A sum of squares for spinless fermions on a star with four arms

The c are fermion operators, and n = c†c. There are N particles. Enclose the lowest eigenvalue E₀ of
  (a) H = n₁n₂ + n₁n₃ + n₁n₄ + n₁n₅ − (c†₁c₂ + c†₁c₃ + c†₁c₄ + c†₁c₅ + h.c.); N = 2
  (b) H = n₁n₂ + n₁n₃ + n₁n₄ + n₁n₅ − (2c†₁c₂ + 2c†₁c₃ + 2c†₁c₄ + 2c†₁c₅ + h.c.); N = 3

Bounds are rounded outwards (lower ones down, upper ones up). Unless stated otherwise, percentages come from the rounded numbers as printed.

(a) The aim is to write the energy as a constant plus squares A†A, whose means cannot be negative. H is unchanged by complex conjugation and the site permutations (2 3 4 5) and (2 3). Average the ground state over the group that these generate, and write ≃ between operators that then have equal means. Then H ≃ −8c†₁c₂ + 4n₁n₂. Take
  A₁ = 6c₁ − 3c₂ − 3c₃ − c₄ − 3c₅ − 2n₁c₄ + 6n₄c₁
    A₁†A₁ = 36n₁ + 9n₂ + 9n₃ + n₄ + 9n₅ + 116n₁n₄ − (18c†₁c₂ + 18c†₁c₃ + 6c†₁c₄ + 18c†₁c₅ − 9c†₂c₃ − 3c†₂c₄ − 9c†₂c₅ − 3c†₃c₄ − 9c†₃c₅ − 3c†₄c₅ − 6n₁c†₂c₄ − 6n₁c†₃c₄ − 6n₁c†₄c₅ + 18n₄c†₁c₂ + 18n₄c†₁c₃ + 18n₄c†₁c₅ + h.c.) ≃ 36n₁ + 28n₂ − 120c†₁c₂ + 72c†₂c₃ + 116n₁n₂ + 36n₁c†₂c₃ − 108n₂c†₁c₃
  A₂ = 7c†₁ + 2c†₂ + 2c†₃ + 2c†₄ + 2c†₅ + n₁c†₂ + n₁c†₃ − n₁c†₄ + n₁c†₅ − 4n₄c†₁
    A₂†A₂ = 65 − 37n₁ − 4n₂ − 4n₃ − 44n₄ − 4n₅ − 5n₁n₂ − 5n₁n₃ + 43n₁n₄ − 5n₁n₅ − (21c†₁c₂ + 21c†₁c₃ + 3c†₁c₄ + 21c†₁c₅ + 4c†₂c₃ + 4c†₂c₄ + 4c†₂c₅ + 4c†₃c₄ + 4c†₃c₅ + 4c†₄c₅ + 5n₁c†₂c₃ − n₁c†₂c₄ + 5n₁c†₂c₅ − n₁c†₃c₄ + 5n₁c†₃c₅ − n₁c†₄c₅ − 12n₄c†₁c₂ − 12n₄c†₁c₃ − 12n₄c†₁c₅ + h.c.) ≃ 65 − 37n₁ − 56n₂ − 132c†₁c₂ − 48c†₂c₃ + 28n₁n₂ − 24n₁c†₂c₃ + 72n₂c†₁c₃
  (Σn − 2) ≃ −2 + n₁ + 4n₂, whose mean is 0
Let W = 2A₁†A₁ + 3A₂†A₂ + 28(Σn − 2), and compare it with the energy term by term:
operator | coefficient in W | in 80H
c†₁c₂ | 2·(−120) + 3·(−132) = −636 | −640
n₁n₂ | 2·116 + 3·28 = 316 | 320
n₁ | 2·36 + 3·(−37) + 28 = −11 | 0
n₂ | 2·28 + 3·(−56) + 28·4 = 0 | 0
c†₂c₃ | 2·72 + 3·(−48) = 0 | 0
n₂c†₁c₃ | 2·(−108) + 3·72 = 0 | 0
n₁c†₂c₃ | 2·36 + 3·(−24) = 0 | 0
1 | 3·65 + 28·(−2) = 139 | 0
So 80H ≃ W − 139 + 11n₁ − 4c†₁c₂ + 4n₁n₂. As ⟨W⟩ ≥ 0 and products of n's have means in [0, 1] and the other terms in [−½, ½], E₀ ≥ (−139 − 2)/80 = −1.7625.

For an upper bound, take the state (unnormalized; a ket lists its sites' occupations, and its own creation operators stand in the order of those sites):
  5|11000⟩ − 3|10100⟩ − |10010⟩ − |10001⟩ − 5|01100⟩ − 4|01010⟩ − 4|01001⟩ + |00110⟩ + |00101⟩ on sites 1, 2, 3, 4 and 5, with ⟨c†₁c₂⟩ = ⟨c†₁c₃⟩ = ⟨c†₁c₄⟩ = ⟨c†₁c₅⟩ = 23/95, ⟨n₁n₂⟩ = 5/19, ⟨n₁n₃⟩ = 9/95, ⟨n₁n₄⟩ = ⟨n₁n₅⟩ = 1/95
This gives −8·(23/95) = −184/95 from the hopping and 5/19 + 9/95 + 2·(1/95) = 36/95 from the interaction. So ⟨H⟩ = −148/95 ≤ −1.5578.

Hence −1.7625 ≤ E₀ ≤ −1.5578, a gap of 11% of the energy that the trial state gains by hopping (1.937). Numerically (uncertified) E₀ ≈ −1.5616, so the lower bound has 98% of the slack. Of the unrounded lower bound's slack in the ground state, in shares rounded to add up, the squares in turn hold 27%, 38%, and the leftover terms 35%.

(b) Average as before. Then H ≃ −16c†₁c₂ + 4n₁n₂. Take
  A₁ = 10c₁ − 5c₂ − 4c₃ − 5c₄ − 5c₅ + 4n₃c₁
    A₁†A₁ = 100n₁ + 25n₂ + 16n₃ + 25n₄ + 25n₅ + 96n₁n₃ − (50c†₁c₂ + 40c†₁c₃ + 50c†₁c₄ + 50c†₁c₅ − 20c†₂c₃ − 25c†₂c₄ − 25c†₂c₅ − 20c†₃c₄ − 20c†₃c₅ − 25c†₄c₅ + 20n₃c†₁c₂ + 20n₃c†₁c₄ + 20n₃c†₁c₅ + h.c.) ≃ 100n₁ + 91n₂ − 380c†₁c₂ + 270c†₂c₃ + 96n₁n₂ − 120n₂c†₁c₃
  A₂ = 11c†₁ + 5c†₂ + 5c†₃ + 5c†₄ + 4c†₅ − 4n₅c†₁
    A₂†A₂ = 212 − 121n₁ − 25n₂ − 25n₃ − 25n₄ − 88n₅ + 72n₁n₅ − (55c†₁c₂ + 55c†₁c₃ + 55c†₁c₄ + 28c†₁c₅ + 25c†₂c₃ + 25c†₂c₄ + 20c†₂c₅ + 25c†₃c₄ + 20c†₃c₅ + 20c†₄c₅ − 20n₅c†₁c₂ − 20n₅c†₁c₃ − 20n₅c†₁c₄ + h.c.) ≃ 212 − 121n₁ − 163n₂ − 386c†₁c₂ − 270c†₂c₃ + 72n₁n₂ + 120n₂c†₁c₃
  (Σn − 3) ≃ −3 + n₁ + 4n₂, whose mean is 0
Let W = A₁†A₁ + A₂†A₂ + 18(Σn − 3):
operator | in W | in 48H
c†₁c₂ | −380 − 386 = −766 | −768
n₁n₂ | 96 + 72 = 168 | 192
n₁ | 100 − 121 + 18 = −3 | 0
n₂ | 91 − 163 + 18·4 = 0 | 0
c†₂c₃ | 270 − 270 = 0 | 0
n₂c†₁c₃ | −120 + 120 = 0 | 0
1 | 212 + 18·(−3) = 158 | 0
So 48H ≃ W − 158 + 3n₁ − 2c†₁c₂ + 24n₁n₂. Thus E₀ ≥ (−158 − 1)/48 = −53/16 = −3.3125.

For an upper bound, take the state:
  4|11100⟩ − 3|11010⟩ − |11001⟩ + 3|10110⟩ + |10101⟩ + 6|01110⟩ + 4|01101⟩ − |01011⟩ + |00111⟩ on sites 1, 2, 3, 4 and 5, with ⟨c†₁c₂⟩ = ⟨c†₁c₃⟩ = ⟨c†₁c₄⟩ = ⟨c†₁c₅⟩ = 11/45, ⟨n₁n₂⟩ = ⟨n₁n₃⟩ = 13/45, ⟨n₁n₄⟩ = 1/5, ⟨n₁n₅⟩ = 1/45
This gives −16·(11/45) = −176/45 from the hopping and 2·(13/45) + 1/5 + 1/45 = 4/5 from the interaction. So ⟨H⟩ = −28/9 ≤ −3.1111.

Hence −3.3125 ≤ E₀ ≤ −3.1111, a gap of 5.1% of the energy that the trial state gains by hopping (3.911). Numerically E₀ ≈ −3.1231, so the lower bound has 94% of the slack. The squares hold 12%, 20%, and the leftover terms 68%.